Keeping one direction of a positive remainder for a sum of exponentials

(a) A particle in three dimensions has H = −∇² + V with V = −20e^(−r) − 6e^(−2r) (ħ²/2m = 1). E₀ is its lowest energy. Compare V with a solvable potential, then improve that bound by the Cauchy–Schwarz inequality.
(b) As in (a), with V = −60e^(−r) − 6e^(−2r).

Bounds are rounded outwards (lower ones down, upper ones up). Percentages come from the rounded numbers as printed.

(a) The ground state has no node, so work among s states. On u = rψ, with u(0) = 0, H acts as −u″ + Vu. Put z = 1 − e^(−r) ∈ (0, 1), so that z′ = 1 − z and V = −26 + 32z − 6z².

With the Hulthén potential V₀ = −3/z, H₀ has levels eₙ = −(3 + (n + 1)²)²/(2n + 2)² while (n + 1)² < 3, and a continuum from −3. It has φ = z e^(−r) at energy e₀ = −4 and a gap Δ = 1 above it. The remainder P = V − V₀ + 22/3 is nonnegative,
  z(V − V₀ + 22/3) = 3 − 56z/3 + 32z² − 6z³ = (z − 1/3)²(27 − 6z) + z² ≥ 0
and dropping it gives E₀ ≥ −4 − 22/3 = −34/3.

Keep instead P ≥ |Pφ⟩⟨Pφ|/⟨P⟩ and H₀ ≥ e₀ + Δ(1 − |φ⟩⟨φ|). Their sum exceeds e₀ by at least the lower eigenvalue δ of a 2 × 2 matrix on the span of φ and Pφ, with trace Δ + ⟨P²⟩/⟨P⟩ and determinant Δ⟨P⟩. Averaging over the normalized φ², ⟨zⁿ⁺¹⟩/⟨zⁿ⟩ = (n + 3)/(n + 5), so ⟨1/z²⟩ = 6, ⟨1/z⟩ = 2, ⟨z⟩ = 3/5, ⟨z²⟩ = 2/5, ⟨z³⟩ = 2/7 and ⟨z⁴⟩ = 3/14. Then
  ⟨P⟩ = ⟨3/z − 56/3 + 32z − 6z²⟩ = 6 − 56/3 + 96/5 − 12/5 = 62/15
  ⟨P²⟩ = ⟨9/z² − 112/z + 4864/9 − 3692z/3 + 1248z² − 384z³ + 36z⁴⟩ = 54 − 224 + 4864/9 − 3692/5 + 2496/5 − 768/7 + 54/7 = 1316/45
  trace = 1 + (1316/45)/(62/15) = 751/93 and determinant = 62/15
so E₀ ≥ −34/3 + δ = −34/3 + 751/186 − √((751/186)² − 62/15) > −10.79. From above, φ itself gives E₀ ≤ −34/3 + 62/15 = −36/5 = −7.2.

Take u = (1 + 3z)φ with φ = z e^(−2r), so that u′/φ = 1/z + 3 − 12z. Averaging over the normalized φ², ⟨zⁿ⁺¹⟩/⟨zⁿ⟩ = (n + 3)/(n + 7), so ⟨1/z²⟩ = 15, ⟨1/z⟩ = 3, ⟨z⟩ = 3/7, ⟨z²⟩ = 3/14, ⟨z³⟩ = 5/42 and ⟨z⁴⟩ = 1/14. Then
  norm = ⟨1 + 6z + 9z²⟩ = 1 + 18/7 + 27/14 = 11/2
  kinetic = ⟨1/z² + 6/z − 15 − 72z + 144z²⟩ = 15 + 18 − 15 − 216/7 + 216/7 = 18
  potential = ⟨−26 − 124z − 48z² + 252z³ − 54z⁴⟩ = −26 − 372/7 − 72/7 + 30 − 27/7 = −443/7
and E₀ ≤ (18 − 443/7)/(11/2) = −634/77 < −8.23.

So −10.79 ≤ E₀ ≤ −8.23, a gap of 31% of the binding energy. Numerically (uncertified) E₀ ≈ −8.347. On the same scale the lower bounds −11.34 and −10.79 miss it by 36% and 29%, and the upper bounds −7.20 and −8.23 by 14% and 1.4%. The projection recovers 18% of what dropping P lost. Temple's inequality can't use this φ and this gap, because ⟨P⟩ ≥ Δ.

(b) Put z = 1 − e^(−r) ∈ (0, 1), so that z′ = 1 − z and V = −66 + 72z − 6z².

With the Hulthén potential V₀ = −6/z, H₀ has levels eₙ = −(6 + (n + 1)²)²/(2n + 2)² while (n + 1)² < 6, and a continuum from −6. It has φ = z e^(−5r/2) at energy e₀ = −49/4 and a gap Δ = 6 above it. The remainder P = V − V₀ + 27 is nonnegative,
  z(V − V₀ + 27) = 6 − 39z + 72z² − 6z³ = (507/8)(z − 4/13)² + z²(69/8 − 6z) ≥ 0
and dropping it gives E₀ ≥ −49/4 − 27 = −157/4.

Averaging over the normalized φ², ⟨zⁿ⁺¹⟩/⟨zⁿ⟩ = (n + 3)/(n + 8), so ⟨1/z²⟩ = 21, ⟨1/z⟩ = 7/2, ⟨z⟩ = 3/8, ⟨z²⟩ = 1/6, ⟨z³⟩ = 1/12 and ⟨z⁴⟩ = 1/22. Then
  ⟨P⟩ = ⟨6/z − 39 + 72z − 6z²⟩ = 21 − 39 + 27 − 1 = 8
  ⟨P²⟩ = ⟨36/z² − 468/z + 2385 − 5688z + 5652z² − 864z³ + 36z⁴⟩ = 756 − 1638 + 2385 − 2133 + 942 − 72 + 18/11 = 2658/11
  trace = 6 + (2658/11)/8 = 1593/44 and determinant = 48
so E₀ ≥ −157/4 + δ = −157/4 + 1593/88 − √((1593/88)² − 48) > −37.88. From above, φ itself gives E₀ ≤ −157/4 + 8 = −125/4 = −31.25.

Take u = (1 + 7z)φ with φ = z e^(−4r), so that u′/φ = 1/z + 9 − 42z. Averaging over the normalized φ², ⟨zⁿ⁺¹⟩/⟨zⁿ⟩ = (n + 3)/(n + 11), so ⟨1/z²⟩ = 45, ⟨1/z⟩ = 5, ⟨z⟩ = 3/11, ⟨z²⟩ = 1/11, ⟨z³⟩ = 5/143 and ⟨z⁴⟩ = 15/1001. Then
  norm = ⟨1 + 14z + 49z²⟩ = 1 + 42/11 + 49/11 = 102/11
  kinetic = ⟨1/z² + 18/z − 3 − 756z + 1764z²⟩ = 45 + 90 − 3 − 2268/11 + 1764/11 = 948/11
  potential = ⟨−66 − 852z − 2232z² + 3444z³ − 294z⁴⟩ = −66 − 2556/11 − 2232/11 + 17220/143 − 630/143 = −55092/143
and E₀ ≤ (948/11 − 55092/143)/(102/11) = −7128/221 < −32.25.

So −37.88 ≤ E₀ ≤ −32.25, a gap of 17% of the binding energy. Numerically (uncertified) E₀ ≈ −32.328. On the same scale the lower bounds −39.25 and −37.88 miss it by 21% and 17%, and the upper bounds −31.25 and −32.25 by 3.3% and 0.24%. The projection recovers 20% of what dropping P lost. Temple's inequality can't use this φ and this gap, because ⟨P⟩ ≥ Δ.